⁷³Se in the p3/2–f5/2–p1/2 shell model with a surface delta force, spin 5/2

⁷³Se is modelled as six protons and eleven neutrons outside an inert ⁵⁶Ni core, in the finite basis of the orbits 1p3/2, 0f5/2 and 1p1/2 at ε = 0, 0.8 and 1.1 MeV. They interact only through the surface delta force −4πA δ(Ω₁₂), with all radial integrals set to 1 and A = 0.2 MeV for pairs of isospin 0 and 0.25 MeV for isospin 1. Bound E, the lowest of the 302 levels with spin I = 5/2.

Bounds are rounded outwards (lower ones down, upper ones up). Gaps come from the printed numbers.

Diagonal elements of the interaction V, in MeV:
p3/2–p3/2, J = 0…3: −0.50, −0.24, −0.10, −0.24
p3/2–f5/2, J = 1…4: −0.72, −0.29, −0.15, −0.29 (T = 0) and 0, −0.09, 0, −0.29 (T = 1)
p3/2–p1/2, J = 1, 2: −0.40, −0.24 (T = 0) and 0, −0.20 (T = 1)
f5/2–f5/2, J = 0…5: −0.75, −0.33, −0.17, −0.18, −0.07, −0.29
f5/2–p1/2, J = 2, 3: −0.16, −0.40 (T = 0) and −0.30, 0 (T = 1)
p1/2–p1/2, J = 0, 1: −0.25, −0.20
Between J = 0 pairs in p3/2, f5/2, p1/2, V ≈ [−0.50, −0.61, −0.35; −0.61, −0.75, −0.43; −0.35, −0.43, −0.25].

Average over all determinants of protons (p3/2)⁴ (f5/2)², neutrons (p3/2)⁴ (f5/2)⁶ (p1/2)¹. Pair counts times means of the unrounded V, isospin 0 then 1, are 10·(−0.2400) + 18·(−0.1667) for p3/2–p3/2, 16·(−0.3000) + 48·(−0.1250) for p3/2–f5/2, 2·(−0.3000) + 6·(−0.1250) for p3/2–p1/2, 7·(−0.2571) + 21·(−0.1500) for f5/2–f5/2 and 1·(−0.3000) + 7·(−0.1250) for f5/2–p1/2. With Σε = 7.5, this centroid, taken without regard to spin, is −16.18.

H is the sum over 136 pairs of V + (ε₁ + ε₂)/16, whose lowest eigenvalues, with their (J, T), are at least −1.430 (0, 1), −1.129 (1, 0), −0.777 (2, 1) and −0.635 (1, 0). So E ≥ 136·(−1.430) ≥ −194.48. By Sasaki's bound one pair state holds at most (17 − 1)/2 = 8 pairs, so filling the multiplets gives E ≥ 24·(−1.430) + 24·(−1.129) + 88·(−0.777) ≥ −129.80.

Minimizing ⟨H⟩ over two-body density matrices that obey necessary conditions gives a lower bound. Coupled to good angular momentum, the matrix has 63 entries, with ⟨I²⟩ = 35/4 (which fixes the spin only on average) and ⟨T²⟩ ≥ 35/4. D, Q and G require ⟨O†O⟩ ≥ 0 for O = aa, a†a† and a†a, and T1 and T2 require ⟨O†O + OO†⟩ ≥ 0 for a†a†a† and a†a†a, in blocks labelled by the rank and isospin of O. Where a row's optimum clearly violates a block not yet imposed, one is named. The last row gives up isospin averaging, to fix exactly Z = 6 valence protons.
conditions | blocks, largest size | E ≥ | gap | violated eigenvalue | time
D | 10, 5 | −120.55 | 7631% | G(1, 0): −12 | 20 ms
DQ | 20, 5 | −31.36 | 1024% | G(1, 0): −2.5 | 60 ms
DG | 22, 8 | −21.94 | 327% | Q(1, 0): −0.22 | 60 ms
DQG | 32, 8 | −19.89 | 175% | T2(5/2, 1/2): −0.10 | 60 ms
+T1 | 45, 22 | −19.89 | 175% | T2(1/2, 1/2): −0.10 | 0.2 s
+T2 | 60, 66 | −18.93 | 104% | – | 1 s
+sharp Z | 64, 130 | −17.77 | 18% | – | 25 s
From above, diagonalization (1,068 states, 0.2 s) gives −17.53. So −17.77 ≤ E ≤ −17.53 MeV, with the lower bound from the +sharp Z row, whose own certificate isn't printed. Gaps to that upper bound are shares of 1.35 MeV, the trial state's gain below the centroid.

In the trial state, the DQG certificate's squares make up its gap of 2.36 MeV (Q 67%, G 33%). Of its 12 G blocks, these matter most. Listed, from unrounded values, are the lowest eigenvalue at the DQ optimum, the MeV lost if the block is dropped, its squares' value in the trial state, and the main transitions in its leading square.
block | eigenvalue | loss | value | transitions
(1, 0) | −2.50 | 1.9 | 0.11 | 55% f5/2→p3/2, 21% p3/2→p3/2, 10% p1/2→p1/2
(3, 0) | −0.98 | 1.8 | 0.39 | 37% p1/2→f5/2, 27% f5/2→f5/2, 21% f5/2→p3/2
(2, 0) | −1.28 | 0.91 | 0.21 | 38% f5/2→p3/2, 32% p1/2→p3/2, 12% p1/2→f5/2
(2, 1) | −0.20 | 0.0056 | 0.06 | 54% p1/2→p3/2, 23% f5/2→p3/2, 10% f5/2→p1/2

The orbits' occupations (uncertified), and the number of pairs in the fullest J = 0 isotriplet:
optimum | p3/2 | f5/2 | p1/2 | pairs
DQ | 6.18 | 8.82 | 2.00 | 14.15
DQG | 6.97 | 7.88 | 2.15 | 2.87
+T1 | 6.95 | 7.89 | 2.17 | 2.85
+T2 | 7.04 | 7.99 | 1.97 | 2.83
diagonalization | 7.34 | 7.35 | 2.31 | 3.02

The lowest level of each of these spins, with the same H, has these two lower bounds and upper bound:
I | DQG | +T2, proton number fixed exactly | E ≤
1/2 | −20.08 | −17.90 | −17.83
3/2 | −20.01 | −17.87 | −17.17
5/2 | −19.89 | −17.77 | −17.53
7/2 | −19.71 | −17.60 | −16.86
9/2 | −19.46 | −17.36 | −16.90
11/2 | −19.14 | −17.02 | −16.41
13/2 | −18.68 | −16.58 | −16.20
These figures can't order I = 3/2 against I = 1/2. Above the I = 1/2 level, I = 5/2 lies at 0.06 to 0.37, I = 9/2 lies at 0.47 to 1.00 and I = 7/2 lies at 0.23 to 1.04 MeV, and I = 11/2 and 13/2 lie above it too.